Ten impenetrable particles of unequal masses

Point particles of masses 1, 3, 6, 1, 1, 6, 1, 1, 6 and 3 keep that order in a hard box of length 1. H = −Σ(1/mᵢ)∂ᵢ², and ψ vanishes at every contact, so this is a billiard in a 10-simplex. Bound its ground energy E, in units of π².

Bounds are rounded outwards (lower ones down, upper ones up). Percentages come from the printed bounds.

Equal masses m are free fermions with E = 385/m, and adding mass lowers E, so 385/6 ≤ E ≤ 385.

Let s₀, …, s₁₀ be the gaps. Their product φ is positive, and its local energy Hφ/φ, whose minimum is a lower bound (Barta), is 2/(s₀s₁) + 2/(3s₁s₂) + 1/(3s₂s₃) + 2/(s₃s₄) + 2/(s₄s₅) + 1/(3s₅s₆) + 2/(s₆s₇) + 2/(s₇s₈) + 1/(3s₈s₉) + 2/(3s₉s₁₀). Apply AM–GM with the weights (8, 4, 2, 6, 7, 2, 7, 7, 2, 6)/51. The resulting monomial is least at s = (8, 12, 6, 8, 13, 9, 9, 14, 9, 8, 6)/102, so π²E ≥ 8×51³/(6¹⁸·7²¹·8³²·9²⁷·12²²·13¹³·14¹⁴·18⁶)^(1/51), or E ≥ 133.4.

Dropping the kinetic energy of every (k + 1)-th particle turns it into a wall that may stand anywhere. A block between walls costs e/length², and by Hölder the blocks together cost at least (Σ∛e)³. Unequal blocks are triangles and tetrahedra, certified by finite elements. Their e and all cube roots are rounded down.

k | frozen particles | blocks' masses and e | cost
1 | 1, 3, 5, 7, 9 | (3) 1/3; (1) 1; (6) 1/6; (1) 1; (3) 1/3 | (0.693 + 1 + 0.550 + 1 + 0.693)³ ≥ 60.97
1 | 2, 4, 6, 8, 10 | (1) 1; (6) 1/6; (1) 1; (1) 1; (6) 1/6 | (1 + 0.550 + 1 + 1 + 0.550)³ ≥ 68.92
2 | 1, 4, 7, 10 | (3, 6) 1.214; (1, 6) 2.475; (1, 6) 2.475 | (1.066 + 1.352 + 1.352)³ ≥ 53.58
2 | 2, 5, 8 | (1) 1; (6, 1) 2.475; (6, 1) 2.475; (6, 3) 1.214 | (1 + 1.352 + 1.352 + 1.066)³ ≥ 108.5
2 | 3, 6, 9 | (1, 3) 3.111; (1, 1) 5; (1, 1) 5; (3) 1/3 | (1.459 + 1.709 + 1.709 + 0.693)³ ≥ 172.8
3 | 1, 5, 9 | (3, 6, 1) 6.416; (6, 1, 1) 8.718; (3) 1/3 | (1.858 + 2.058 + 0.693)³ ≥ 97.90
3 | 2, 6, 10 | (1) 1; (6, 1, 1) 8.718; (1, 1, 6) 8.718 | (1 + 2.058 + 2.058)³ ≥ 133.9
3 | 3, 7 | (1, 3) 3.111; (1, 1, 6) 8.718; (1, 6, 3) 6.416 | (1.459 + 2.058 + 1.858)³ ≥ 155.2
3 | 4, 8 | (1, 3, 6) 6.090; (1, 6, 1) 9.806; (6, 3) 1.214 | (1.826 + 2.140 + 1.066)³ ≥ 127.4

Each particle moves in k of its k + 1 rows, so E ≥ 60.97 + 68.92 ≥ 129.8, E ≥ (53.58 + 108.5 + 172.8)/2 ≥ 167.4 and E ≥ (97.90 + 133.9 + 155.2 + 127.4)/3 ≥ 171.4. From above, try Πsᵃ, with a power a for each gap.

gap | adjacent Σ1/m | a | Σ(1/m)/(2a − 1) | mean s
s₀ | 1 | 3/2 | 1/2 | 4/43 = 0.093
s₁ | 1 + 1/3 = 4/3 | 3/2 | 2/3 | 4/43 = 0.093
s₂ | 1/3 + 1/6 = 1/2 | 5/4 | 1/3 | 3.5/43 = 0.081
s₃ | 1/6 + 1 = 7/6 | 3/2 | 7/12 | 4/43 = 0.093
s₄ | 1 + 1 = 2 | 7/4 | 4/5 | 4.5/43 = 0.105
s₅ | 1 + 1/6 = 7/6 | 3/2 | 7/12 | 4/43 = 0.093
s₆ | 1/6 + 1 = 7/6 | 3/2 | 7/12 | 4/43 = 0.093
s₇ | 1 + 1 = 2 | 7/4 | 4/5 | 4.5/43 = 0.105
s₈ | 1 + 1/6 = 7/6 | 3/2 | 7/12 | 4/43 = 0.093
s₉ | 1/6 + 1/3 = 1/2 | 5/4 | 1/3 | 3.5/43 = 0.081
s₁₀ | 1/3 | 1 | 1/3 | 3/43 = 0.070

With Σ(2a + 1) = 43 and the fourth column's sum, Dirichlet's integral gives π²E ≤ 42×41×(61/10)/4. A polynomial factor improves on it:

degree | terms | E ≤ | excess over 172.8 | time
0 | 1 | 266.1 | 54% | 8 ms
1 | 11 | 261.3 | 51% | 8 ms
2 | 66 | 240.7 | 39% | 20 ms
3 | 286 | 234.3 | 36% | 0.3 s

So 172.8 ≤ E ≤ 234.3, where the lower bound is the cost of freezing particles 3, 6 and 9, since each row is a bound by itself. The last trial state has the mean gaps (0.089, 0.097, 0.072, 0.095, 0.113, 0.095, 0.095, 0.113, 0.095, 0.072, 0.064).